The lowest band of a two-dimensional electron in a reversing magnetic field

H = −∂²/∂x² + (−i∂/∂y − A(x))² acts in the continuum plane. The field B = A′ is 1 for x < 0, −0.5 for 0 < x < 1.5 and 1 for x > 1.5, and A(0) = 0. Enclose E, the bottom of the spectrum.

Bounds are rounded outwards (lower ones down, upper ones up), and the least values of G and the parabolas' minima are rounded down. Gaps come from the printed numbers.

Here A = x, −½x and x − 2.25 in turn. For ψ = e^(iky)f(x), the potential for f is (A − k)², with lowest level E(k). The commutator of the two velocities gives H ≥ B ≥ −0.5. Keeping some kinetic energy, H ≥ −0.75∂²/∂x² + ½B, a potential with steps 0.5, −0.25 and 0.5 whose spectrum starts above 0.251.

From above, take f = 35 + 4x − 4x² on −2.5 < x < 3.5, and 0 elsewhere.
x | ∫f² | ∫f′² | ∫Af² | ∫A²f²
−2.5 to 0 | 2875/2 | 1720/3 | −25625/24 | 199375/168
0 to 1.5 | 18393/10 | 24 | −53631/80 | 366759/1120
1.5 to 3.5 | 4352/5 | 1664/3 | −2368/15 | 18512/105
The best k is ⟨A⟩ ≈ −0.4572, with energy 0.2778 + 0.4076 − 0.2090, so E ≤ 0.477.

At k = −0.4, for any continuous F, expanding ∫(f′ + Ff)² ≥ 0 bounds E(k) by the least of G = F′ − F² + (A + 0.4)².
x | F | G | least
below −1 | −0.08 + 0.8x | 0.9536 + 0.928x + 0.36x² | 0.355
−1 to −0.75 | −0.12 + 0.76x | 0.9056 + 0.9824x + 0.4224x² | 0.345
−0.75 to −0.5 | −0.18 + 0.68x | 0.8076 + 1.0448x + 0.5376x² | 0.326
−0.5 to −0.25 | −0.22 + 0.6x | 0.7116 + 1.064x + 0.64x² | 0.339
−0.25 to 0 | −0.26 + 0.44x | 0.5324 + 1.0288x + 0.8064x² | 0.325
0 to 0.25 | −0.26 + 0.32x | 0.4124 − 0.2336x + 0.1476x² | 0.363
0.25 to 0.5 | −0.26 + 0.32x | 0.4124 − 0.2336x + 0.1476x² | 0.332
0.5 to 0.75 | −0.26 + 0.32x | 0.4124 − 0.2336x + 0.1476x² | 0.320
0.75 to 1 | −0.29 + 0.36x | 0.4359 − 0.1912x + 0.1204x² | 0.359
1 to 1.25 | −0.25 + 0.32x | 0.4175 − 0.24x + 0.1476x² | 0.325
1.25 to 1.5 | −0.25 + 0.32x | 0.4175 − 0.24x + 0.1476x² | 0.348
1.5 to 1.75 | −0.43 + 0.44x | 3.6776 − 3.3216x + 0.8064x² | 0.334
1.75 to 2 | −0.57 + 0.52x | 3.6176 − 3.1072x + 0.7296x² | 0.321
2 to 2.25 | −0.65 + 0.56x | 3.56 − 2.972x + 0.6864x² | 0.342
2.25 to 2.5 | −0.65 + 0.56x | 3.56 − 2.972x + 0.6864x² | 0.347
above 2.5 | −1.5 + 0.9x | 2.0725 − x + 0.19x² | 0.756
So E(−0.4) ≥ 0.320, against an uncertified estimate of 0.389.

Outside −3.25 ≤ k ≤ 2.5, |A − k| ≥ 2.5 for 0 ≤ x ≤ 1.5. Any zero of A − k then has 2.5 magnetic lengths of uniform field on each side. Cut out with Neumann ends, that oscillator starts above 0.98|B|, and the potential is higher everywhere else, so E(k) ≥ 0.98. In between, E(k) − k² is a minimum of functions linear in k, so it's concave and lies above its chords. Fine step potentials bound E(k) at each node:
k | E(k) ≥ | parabola below E back to the last node (rounded) | its minimum
−3.25 | 0.999 | – | –
−2.4 | 0.999 | k² + 5.6500k + 8.7990 | 0.818 at −2.83
−1.5 | 0.942 | k² + 3.8367k + 4.4470 | 0.766 at −1.92
−0.6 | 0.427 | k² + 1.5278k + 0.9837 | 0.400 at −0.76
−0.4 | 0.388 | k² + 0.8050k + 0.5500 | 0.387 at −0.40
−0.3 | 0.392 | k² + 0.7400k + 0.5240 | 0.387 at −0.37
0 | 0.495 | k² + 0.6433k + 0.4950 | 0.392 at −0.3
1.1 | 0.988 | k² − 0.6518k + 0.4950 | 0.388 at 0.33
2.5 | 0.999 | k² − 3.5921k + 3.7294 | 0.503 at 1.80
The weakest stretch, −0.4 to −0.3, gives E ≥ 0.387.

Finite elements at k = −0.375 give E ≤ 0.388349. Adding nodes where the bound is weakest, with each E(k) bounded to five places:
nodes | weakest k | lower | gap/max abs(B) | seconds
2 | −0.38 | −7.3 | 7.7 | 1
4 | 1.15 | −0.9 | 1.3 | 2
7 | −0.36 | 0.368 | 0.020 | 3
10 | −0.38 | 0.388288 | 6.1e-5 | 4
With 10 nodes, the parabolas stay above the unrounded upper bound outside [−0.4, −0.3], so any minimizing k lies there.

At k = −0.375, ⟨x⟩ ≈ 0.75, ⟨(A − k)²⟩ ≈ 0.140 and E″ ≈ 1.6, and the regions hold 0.2420, 0.5160 and 0.2420 of the state (uncertified). The band dips at least 0.611 below the bulk Landau level 1.